Barta's bound for the XXZ model on a 12-site fragment of the face-centred cubic lattice

For 12 spins 1/2, H = Σ (−SᵢˣSⱼˣ − SᵢʸSⱼʸ + SᵢᶻSⱼᶻ) over 19 bonds: 1–2, 1–4, 1–5, 2–3, 2–4, 2–5, 3–5, 4–5, 5–7, 6–7, 6–8, 8–9, 8–10, 8–11, 8–12, 9–11, 9–12, 10–11, 11–12. Bound the lowest energy E with total Sᶻ = 0, and the step from E to the lowest energy with Sᶻ = 1.

Bounds are rounded outwards (lower ones down, upper ones up) unless marked “about”. Errors and the step's range come from the printed bounds.

Every exchange element is −1/2, though the graph has odd loops, so E ≥ min Hψ/ψ for any ψ > 0 on the 924 configurations with 6 spins down. If a counts antiparallel bonds, ψ = 1 has Hψ/ψ = 4.75 − a. As a is at most 15 and averages 19×2×6×6/(12×11) = 114/11, −10.25 ≤ E ≤ −5.613.

Take ψ = tᵃ with t = 1.3. Exchanging an antiparallel bond's spins adds −½t^(the change in a) to the diagonal energy. The worst configuration at each a:
a | configurations | down spins of the worst | Hψ/ψ
15 | 2 | {1,3,4,7,8,11} | −2.75 − ½(4t⁻¹ + 7t⁻² + 4t⁻³) ≥ −7.270
14 | 8 | {1,3,4,7,8,9} | −2.25 − ½(t + 1 + 4t⁻¹ + 5t⁻² + 3t⁻³) ≥ −7.101
13 | 78 | {1,3,4,6,8,11} | −1.75 − ½(t² + 4 + 6t⁻¹ + 2t⁻²) ≥ −7.495
12 | 182 | {1,3,4,6,8,9} | −1.25 − ½(t² + 3t + 4 + 3t⁻¹ + t⁻²) ≥ −7.495
11 | 222 | {1,2,3,6,8,9} | −0.75 − ½(t² + 6t + 4) ≥ −7.495
10 | 172 | {1,2,4,6,8,9} | −0.25 − ½(4t² + 4t + 2) ≥ −7.230
9 | 134 | {1,2,4,6,8,10} | 0.25 − ½(7t² + 2t) ≥ −6.965
8 | 70 | {3,5,6,7,8,10} | 0.75 − ½(6t² + 2t) ≥ −5.620
7 | 22 | {1,4,5,6,7,10} | 1.25 − ½(2t³ + t² + 4t) ≥ −4.392
6 | 12 | {1,2,4,5,7,9} | 1.75 − ½(t³ + 3t² + t + 1) ≥ −3.034
5 | 6 | {1,2,4,5,7,10} | 2.25 − ½(2t³ + 3t²) ≥ −2.482
4 | 8 | {1,2,3,5,6,7} | 2.75 − ½(t⁵ + t² + t + 1) ≥ −1.102
3 | 6 | {1,2,4,5,6,7} | 3.25 − ½(t⁵ + t³ + t²) ≥ −0.550
1 | 2 | {1…5,7} | 4.25 − ½(t²) ≥ 3.405
So E ≥ −7.495. Raising t worsens the row a = 11, and lowering it a = 13. Numerically, those values of a hold 19% and 32% of the true state's weight.

For comparison, H is half the sum of the stars of 2, 3, 4 and 5 bonds around every site, with the minima −(2 + 2)/4, −(3 + 2)/4, −(4 + 2)/4 and −(5 + 2)/4, so E ≥ ½(−4×1 − 4×1.25 − 2×1.5 − 2×1.75) = −7.75.

The eigenvector certifies −6.89327 ≤ E ≤ −6.89326. Barta's and Rayleigh's bounds, each optimized, with parameters counted after symmetry and errors relative to that upper end:
  tᵃ (1 parameter): −7.495 (8.7%) and −6.743 (2.2%)
  a factor per bond (8 parameters): −7.108 (3.1%) and −6.820 (1.1%)
  + pairs at distance 2 (13 parameters): −7.018 (1.8%) and −6.8889 (0.063%)
  + all pairs (21 parameters): −6.960 (0.97%) and −6.8898 (0.050%)
Rayleigh's best t is about 1.481, and at its unrounded value Barta's bound is about −8.9.

With 5 spins down, such functions give [−6.894, −6.8148]. So by them alone the step lies between −6.894 + 6.8898 = −0.0042 and −6.8148 + 6.96 = 0.1452, which doesn't even show its sign. That sector's eigenvector certifies [−6.81638, −6.81637], and the two eigenvectors narrow the difference to [0.07688, 0.0769].